Bounds on the Coulomb energies of Ar¹⁶⁺ in its 2³P state

Ar¹⁶⁺ has H = −½∇₁² − ½∇₂² − 18/r₁ − 18/r₂ + 1/r₁₂, in atomic units, in the continuum, with a fixed nucleus. ψ is its lowest ³P state of odd parity, 2³P. Enclose ⟨1/r₁ + 1/r₂⟩ and ⟨1/r₁₂⟩, using Hylleraas trial functions φ: exponentials times polynomials in r₁, r₂ and r₁₂, integrated in interval arithmetic. Bounds are rounded outwards. Widths are taken from the printed bounds; other table entries, intermediate steps and diagnostics use unrounded values.

Temple's L is rounded down. The table's values of τ are rounded up.

Dropping the repulsion lowers every level, so the second ³P level of Ar¹⁶⁺ is above the bare 1s3p energy, β = −162(1 + 1/9) = −180. The 286-term function has the energy U = −198.510853151 and variance 3.28×10⁻⁵, so Temple gives L = U − 3.28×10⁻⁵/18.51 ≈ −198.51085493.

φ = z₂ exp(−18r₁ − 8.5r₂) − (1 ↔ 2) has E ≈ −198.494265, so by Eckart its angle to the 2³P state has tan θ ≤ τ = √((E − L)/(β − E)) = √(0.016590/18.494) ≈ 0.029951. Expanding ⟨ψ|A|φ⟩ about either state shows that their means differ by at most τ(Δ + Δ_ψ), with Δ and Δ_ψ the standard deviations of A in φ and ψ. For A ≥ 0, Cauchy–Schwarz also gives Weinhold's ⟨A⟩ ≥ (a − τΔ)²/(a(1 + τ²)). By the virial theorem, ψ's kinetic energy is ⟨T⟩ ≤ −L = 198.52.

For A = 1/r₁ + 1/r₂, φ's direct term is 89/4 and its exchange term 0, so the mean is a ≈ 22.25, with Δ = 18.17. Hardy's inequality gives A² ≤ 16T, so with the lower bound found next Δ_ψ² ≤ 3176 − 21.15², and ⟨A⟩ ≤ 22.25 + 0.02995×(18.17 + 52.24) ≈ 24.36. From below, ⟨A⟩ ≥ (22.25 − 0.02995×18.17)²/(22.25×1.0009) ≈ 21.15.

For A = 1/r₁₂, φ's direct term is 4.144 and its exchange term −0.2632, so the mean is a ≈ 3.881, with Δ = 2.044. Hardy's inequality, for a function odd in the relative coordinate, gives A² ≤ 4T/9, so with the lower bound found next Δ_ψ² ≤ 88.23 − 3.755², and ⟨A⟩ ≤ 3.881 + 0.02995×(2.044 + 8.609) ≈ 4.200. From below, ⟨A⟩ ≥ (3.881 − 0.02995×2.044)²/(3.881×1.0009) > 3.755.

Each row takes the same L, and all terms up to a total degree, with the exponents (18, 8.5) from degree 1 and (20, 11) from degree 6. The coefficients minimize E, but at degree 1 they are then rounded to two digits:
degree | terms | seconds | E − L | τ | ⟨1/r₁ + 1/r₂⟩ in φ | in ψ | ⟨1/r₁₂⟩ in φ | in ψ
0 | 1 | 0.79 (mostly shared set-up) | 0.0166 | 0.0300 | 22.25 | [21.1, 24.4] | 3.881 | [3.75, 4.20]
1 | 4 | 0.13 | 0.00238 | 0.0114 | 22.27 | [21.8, 23.1] | 3.916 | [3.86, 4.04]
2 | 10 | 0.18 | 0.000414 | 0.00474 | 22.27 | [22.10, 22.61] | 3.915 | [3.895, 3.966]
3 | 20 | 0.35 | 7.70×10⁻⁵ | 0.00205 | 22.27 | [22.20, 22.42] | 3.914 | [3.905, 3.936]
4 | 35 | 0.56 | 1.79×10⁻⁵ | 0.000983 | 22.274 | [22.23, 22.35] | 3.9142 | [3.910, 3.925]
6 | 84 | 2.8 | 2.01×10⁻⁶ | 0.000330 | 22.274 | [22.262, 22.298] | 3.9142 | [3.9128, 3.9177]
8 | 165 | 7.8 | 1.80×10⁻⁶ | 0.000312 | 22.274 | [22.262, 22.296] | 3.9142 | [3.9129, 3.9176]
10 | 286 | 22 | 1.77×10⁻⁶ | 0.000310 | 22.274 | [22.262, 22.296] | 3.9142 | [3.9129, 3.9175]

The last intervals are 0.15% and 0.12% of their middles wide. From degree 6 on, most of E − L is Temple's own gap U − L, so that only a better L would help much. The largest function's spreads are 18.1 and 2.06, against the bounds on Δ_ψ of 51.8 and 8.54. What follows uses the last row. The virial theorem also ties the two: 18⟨1/r₁ + 1/r₂⟩ = ⟨1/r₁₂⟩ − 2E₀. That puts ⟨1/r₁ + 1/r₂⟩, which is −dE₀/dZ, in [22.27414, 22.27441], 130 times narrower than the direct interval.